²¹F in the d5/2–s1/2–d3/2 shell model with a surface delta force

²¹F is modelled as one proton and four neutrons outside an inert ¹⁶O core, in the finite basis of the orbits 0d5/2, 1s1/2 and 0d3/2 at ε = 0, 0.9 and 5.1 MeV. They interact only through the surface delta force −4πA δ(Ω₁₂), with all radial integrals set to 1 and A = 0.5 MeV for pairs of isospin 0 and 0.7 MeV for isospin 1. Bound the ground-state energy E, the lowest of 822 levels.

After allowing for any numerical error, bounds are rounded outwards (lower ones down, upper ones up). Gaps come from the printed numbers, and each set of other percentages is rounded to sum to 100%, counting any unlisted rest.

Diagonal elements of the interaction V, in MeV:
d5/2–d5/2, J = 0…5: −2.10, −0.81, −0.48, −0.46, −0.20, −0.71
d5/2–s1/2, J = 2, 3: −0.40, −1.00 (T = 0) and −0.84, 0 (T = 1)
d5/2–d3/2, J = 1…4: −1.80, −0.71, −0.37, −0.71 (T = 0) and 0, −0.24, 0, −0.80 (T = 1)
s1/2–s1/2, J = 0, 1: −0.70, −0.50
s1/2–d3/2, J = 1, 2: −1.00, −0.60 (T = 0) and 0, −0.56 (T = 1)
d3/2–d3/2, J = 0…3: −1.40, −0.60, −0.28, −0.60
Between J = 0 pairs in d5/2, s1/2, d3/2, V ≈ [−2.10, −1.21, −1.71; −1.21, −0.70, −0.99; −1.71, −0.99, −1.40].

Average over all determinants of protons (d5/2)¹, neutrons (d5/2)⁴. Pair counts times means of the unrounded V, isospin 0 then 1, are (7/3)·(−0.642857) + (23/3)·(−0.420000) for d5/2–d5/2. With Σε = 0, this centroid gives E ≤ −4.71.

H is the sum over 10 pairs of V + (ε₁ + ε₂)/4, whose lowest eigenvalues, with their (J, T), are at least −3.535 (0, 1), −2.230 (1, 0), −1.786 (2, 1) and −1.451 (3, 0). So E ≥ 10·(−3.535) ≥ −35.35. By Sasaki's bound one pair state holds at most (5 − 1)/2 = 2 pairs, so filling the multiplets gives E ≥ 6·(−3.535) + 4·(−2.230) ≥ −30.13.

Minimizing ⟨H⟩ over two-body density matrices that obey necessary conditions gives a lower bound. Coupled to good angular momentum, the matrix has 63 entries, with ⟨T²⟩ ≥ 15/4. D, Q and G require ⟨O†O⟩ ≥ 0 for O = aa, a†a† and a†a, and T1 and T2 require ⟨O†O + OO†⟩ ≥ 0 for a†a†a† and a†a†a, in blocks labelled by the rank and isospin of O. Where a row's optimum clearly violates a block not yet imposed, one is named. The last row gives up isospin averaging, to fix exactly Z = 1 valence proton.
conditions | blocks, largest size | E ≥ | gap | violated eigenvalue | time
D | 10, 5 | −35.35 | 660% | G(1, 0): −0.84 | 30 ms
DQ | 20, 5 | −35.35 | 660% | G(1, 0): −0.84 | 40 ms
DG | 22, 8 | −12.44 | 92% | T2(3/2, 1/2): −0.045 | 50 ms
DQG | 32, 8 | −12.44 | 92% | T2(3/2, 1/2): −0.045 | 80 ms
+T1 | 45, 22 | −12.44 | 92% | T2(3/2, 1/2): −0.045 | 0.2 s
+T2 | 60, 66 | −11.45 | 67% | – | 1 s
+sharp Z | 64, 130 | −9.27 | 13% | – | 20 s
From above, Hartree–Fock (90 ms) gives −6.97 and diagonalization (822 states, 20 ms) gives −8.74. So −9.27 ≤ E ≤ −8.74 MeV, with the lower bound from the +sharp Z row, whose own certificate isn't printed. Gaps to that upper bound are shares of 4.03 MeV, the trial state's gain below the centroid.

In the trial state, the DQG certificate's squares make up its gap of 3.70 MeV (G 55%, D 45%). Of its 12 G blocks, these matter most. Listed, from unrounded values, are the lowest eigenvalue at the DQ optimum, the MeV lost if the block is dropped, its squares' value in the trial state, and the main transitions in its leading square.
block | eigenvalue | loss | value | transitions
(1, 0) | −0.84 | 4.6 | 0.96 | 54% d3/2→d3/2, 32% d3/2→d5/2, 5% d5/2→d5/2
(3, 0) | −0.84 | 2.0 | 0.92 | 34% d5/2→d5/2, 27% d3/2→d5/2, 23% s1/2→d5/2
(2, 0) | −0.74 | 0.097 | 0.14 | 57% d3/2→s1/2, 27% d3/2→d5/2, 13% s1/2→d3/2

The orbits' occupations (uncertified), and the number of pairs in the fullest J = 0 isotriplet, with I the total spin:
optimum | d5/2 | s1/2 | d3/2 | pairs | ⟨I²⟩
DQ | 3.36 | 0.88 | 0.76 | 10.00 | −98.7
DQG | 3.90 | 0.81 | 0.29 | 1.99 | 0.02
+T1 | 3.90 | 0.81 | 0.29 | 1.99 | 0.02
+T2 | 3.86 | 0.90 | 0.24 | 1.65 | 0.2
Hartree–Fock | 4.25 | 0.69 | 0.06 | 0.65 | 14.7
diagonalization | 4.19 | 0.66 | 0.15 | 1.39 | 8.8
The +T2 optimum is still no state, as an odd number of nucleons has ⟨I²⟩ ≥ 3/4.

Neighbouring nuclei, with the same H, have these two lower bounds and upper bound:
nucleus | DQG | +T2, proton number fixed exactly | E ≤
¹⁹F | −6.35 | −5.40 | −4.98
²⁰F | −9.75 | −7.48 | −6.12
²¹F | −12.44 | −9.27 | −8.74
²²F | −15.00 | −10.90 | −9.27
²³F | −17.37 | −12.39 | −12.04
Removing a neutron from ²¹F changes E by 1.26 to 3.15 MeV. E(²⁰F) + E(²²F) − 2E(²¹F) is between −0.90 and 3.15, which leaves its sign open.